Closed-form bounds for a C₁₂H₁₂ hydrocarbon with one hexagon in the Hubbard model

The molecule is C₁₂H₁₂, with the SMILES C=CC(=C)C=C1C=CC=CC1=C. Its 12 carbons, numbered in that order, have one π orbital each, and the 12 bonds are 1–2–3–4, 5–6–…–12, 3–5 and 6–11. The Hamiltonian is H = −t Σ hᵢⱼ + U Σ nᵢ↑nᵢ↓, where hᵢⱼ = Σσ (c†ᵢσ cⱼσ + h.c.) hops along a bond. Here t = 1 and U = 3, so energies are in units of t.

We bracket E₀, the lowest energy of this finite lattice model with 12 π electrons, from the bond graph and its spectrum. Working figures are rounded, while bounds come from interval arithmetic.

Bounds are rounded outwards (lower ones down, upper ones up), and working figures to the nearest. Gaps and percentages come from the printed bounds, and a percentage after “at least” is rounded down.

The graph is bipartite, with the six atoms 1, 3, 6, 8, 10 and 12 on one sublattice and six on the other, so by Lieb's theorem the ground state has spin 0. Its adjacency matrix A has no zero eigenvalues, and the eigenvalues are ±x, where y = x² solves y⁶ − 12y⁵ + 51y⁴ − 95y³ + 78y² − 23y + 1 = 0. So x = 2.2556, 1.8369, 1.2739, 1.1640, 0.7129 and 0.2283. Dropping the repulsion gives E₀ ≥ −2Σx ≥ −14.944.

At half filling the repulsion equals 1.5Σ(nᵢ − 1)². Give each atom all of its repulsion and half of each hop. Its d neighbours act as one orbital with hopping √d/2, so that star's lowest energy is 0.75 − √(0.5625 + d). With three of degree 1, six of degree 2 and three of degree 3, E₀ ≥ −3×0.5000 − 6×0.8508 − 3×1.1375 = −10.0173.

Langer and Mattis's bound splits H − 9 by spin, into two copies of Tσ + 0.75Σsᵢ(nᵢσ − ½), where Tσ is one spin's hopping and sᵢ = 2nᵢ,−σ − 1 = ±1 is conserved. With s the diagonal matrix of those signs, each is at least −½tr√(A² + 0.5625 − 0.75(As + sA)). Changing sign on one sublattice reverses only the last term, so by concavity it can be dropped:
E₀ ≥ 9 − tr√(A² + 0.5625) ≈ 9 − 2(2.3770 + 1.9841 + 1.4783 + 1.3847 + 1.0348 + 0.7840) = −9.0858, and the certified bound is E₀ ≥ −9.086.

Counting closed walks avoids the eigenvalues. From tr A² = 24, Jensen's inequality gives E₀ ≥ 9 − 12√(2 + 0.5625) ≥ −10.210. The graph has 12 bonds, 15 two-bond paths, 17 three-bond paths, three three-armed stars and one 6-cycle, so tr A⁴ = 2×12 + 4×15 = 84 and tr A⁶ = 2×12 + 12×15 + 6×17 + 12×3 + 12×1 = 354. The Gauss rule with these moments of y = x² has nodes at the roots of 6y² − 31y + 20, 0.7557 and 4.4110, with weights 7.9150 and 4.0850. It can only overestimate √(y + 0.5625), whose fourth derivative is negative, so E₀ ≥ −9.198, which recovers 90% of the 1.124 that Jensen lost.

For upper bounds, let the two spins fill the negative levels of −A with opposite staggered potentials ±Δ. At Δ = 1, with ω = √(x² + Δ²), each eigenvalue ±x contributes −x²/ω to the hopping energy and Δ/ω to the total staggered moment.

x | eigenvalues | ω | x²/ω | Δ/ω
2.2556 | 2 | 2.4673 | 2.0621 | 0.4053
1.8369 | 2 | 2.0915 | 1.6133 | 0.4781
1.2739 | 2 | 1.6195 | 1.0021 | 0.6175
1.1640 | 2 | 1.5346 | 0.8829 | 0.6516
0.7129 | 2 | 1.2281 | 0.4138 | 0.8143
0.2283 | 2 | 1.0257 | 0.0508 | 0.9749

The hopping energy is −12.0500, and the moment per atom is m = 0.65695. Each atom's double occupancy is (1 − mᵢ²)/4, and uneven moments only lower the total, so this spin-density wave's repulsion is at most 9(1 − m²) ≈ 5.1158, and E₀ ≤ −6.934. A self-consistent unrestricted determinant reaches −7.021, with |n↑ − n↓| = 0.81 (4, 12), 0.77 (1), 0.67 (5), 0.63 (2), 0.61 (10), 0.60 (7), 0.58 (8, 9), 0.51 (3), 0.50 (6) and 0.49 (11) on the atoms in brackets.

The free determinant Φ can also be mixed with Σ(nᵢ↑ − ½)(nᵢ↓ − ½)Φ. Φ's bond orders pᵢⱼ = (sign A)ᵢⱼ are 0.914 (1–2), 0.398 (2–3), 0.769 (3–4), 0.484 (3–5), 0.673 (5–6), 0.514 (6–7), 0.410 (6–11), 0.755 (7–8), 0.551 (8–9), 0.767 (9–10), 0.482 (10–11) and 0.755 (11–12). Before rounding, they have Σp⁴ = 2.696 over all pairs and Σp³ = 3.496 over bonds. By Wick's theorem the new state has norm² v = (12 + 2×2.696)/16 = 1.087, and lies (14.943 + 2×3.496)/(4v) = 5.045 above Φ. This two-state mixture has about −5.943 + 2.5225 − √(2.5225² + 9v), and gives E₀ ≤ −7.438.

A product of singlets puts the six-electron ground state on the hexagon {6, 7, 8, 9, 10, 11} (at most −4.4333) and the two-electron one on 1–2 and 3–5 (1.5 − √6.25 = −1.0000 each), and leaves one electron on each of atoms 4 and 12. The other four bonds average to zero, so E₀ ≤ −6.433.

With the two-state mixture, −9.086 ≤ E₀ ≤ −7.438, a gap of 22% of that state's binding energy from separate atoms. A Lanczos vector over 853,776 determinants reaches −8.213, so at least 47% of that gap is on the upper side. Redoing the closed-form constructions at other U, with Δ retuned (to 0, the free determinant, for U ≤ 1), gives:

U | E₀ ≥ | ≤ spin-density wave | ≤ two-state mixture | ≤ product of singlets | gap to the best of these
0.5 | −13.571 | −13.443 | −13.496 | −10.806 | 0.56%
1 | −12.413 | −11.943 | −12.150 | −9.724 | 2.2%
2 | −10.540 | −9.069 | −9.693 | −7.881 | 8.7%
4 | −7.934 | −5.507 | −5.294 | −5.325 | 44%
8 | −5.104 | −2.931 | 2.866 | −2.992 | 71%
16 | −2.855 | −1.491 | 18.709 | −1.552 | 84%